Barta's bound for the XXZ model on a 7-site fragment of the face-centred cubic lattice

For 7 spins 1/2, H = Σ (−SᵢˣSⱼˣ − SᵢʸSⱼʸ − 0.5 SᵢᶻSⱼᶻ) over 10 bonds: 1–2, 1–3, 1–4, 2–4, 2–7, 3–4, 3–7, 4–5, 4–6, 4–7. Bound the lowest energy E with total Sᶻ = 1/2, and the step from E to the lowest energy with Sᶻ = 3/2.

Bounds are rounded outwards (lower ones down, upper ones up) unless marked “about”, and the stars' minima are rounded down. Errors and the step's range come from the printed bounds.

Every exchange element is −1/2, though the graph has odd loops, so E ≥ min Hψ/ψ for any ψ > 0 on the 35 configurations with 3 spins down. If a counts antiparallel bonds, ψ = 1 has Hψ/ψ = −1.25 − 0.25a. As a is at most 8 and averages 10×2×3×4/(7×6) = 40/7, −3.25 ≤ E ≤ −2.678.

Take ψ = tᵃ with t = 1.07. Exchanging an antiparallel bond's spins adds −½t^(the change in a) to the diagonal energy. The worst configuration at each a:
a | configurations | down spins of the worst | Hψ/ψ
8 | 2 | {2,3,4} | 0.75 − ½(2t⁻¹ + 4t⁻² + 2t⁻³) ≥ −2.748
7 | 4 | {2,3,5} | 0.5 − ½(t + 2t⁻¹ + 4t⁻²) ≥ −2.717
6 | 12 | {1,2,4} | 0.25 − ½(2t² + 4t⁻¹) ≥ −2.765
5 | 16 | {1,2,5} | −½(2t² + 3t) ≥ −2.750
4 | 1 | {4,5,6} | −0.25 − ½(4t) ≥ −2.390
So E ≥ −2.765. Raising t worsens the row a = 6, and lowering it a = 8. Numerically, those values of a hold 36% and 9.0% of the true state's weight.

For comparison, a star of d bonds with Sᶻ = m has its lowest level at −Δ/4 − ½√((d+1)²/4 + (Δ² − 1)m²) if |m| ≤ (d − 1)/2, where Δ = −0.5 is the zz coupling. Its polarized states, at Δd/4, lie higher. H is half the sum of the stars of 1, 3 and 6 bonds around every site, with the minima 0.125 − 2/4, 0.125 − 4/4 and 0.125 − ½√(3.5² − 0.75×0.5²), so E ≥ ½(−2×0.375 − 4×0.875 − 1.612) = −2.931.

The eigenvector certifies −2.70189 ≤ E ≤ −2.70188. Barta's and Rayleigh's bounds, each optimized, with parameters counted after symmetry and errors relative to that upper end:
  tᵃ (1 parameter): −2.764 (2.3%) and −2.6954 (0.24%)
  a factor per bond and site (4 parameters): −2.729 (1.0%) and −2.6997 (0.081%)
  + pairs at distance 2 (5 parameters): −2.7046 (0.10%) and −2.70188 (<0.001%)
Rayleigh's best t is about 1.082, and at its unrounded value Barta's bound is about −2.79.

With 2 spins down, such functions give [−2.50897, −2.50896]. So by them alone the step lies between −2.50897 + 2.70188 = 0.19291 and −2.50896 + 2.7046 = 0.19564. That sector's eigenvector certifies [−2.50897, −2.50896], and the two eigenvectors narrow the difference to [0.19291, 0.19293].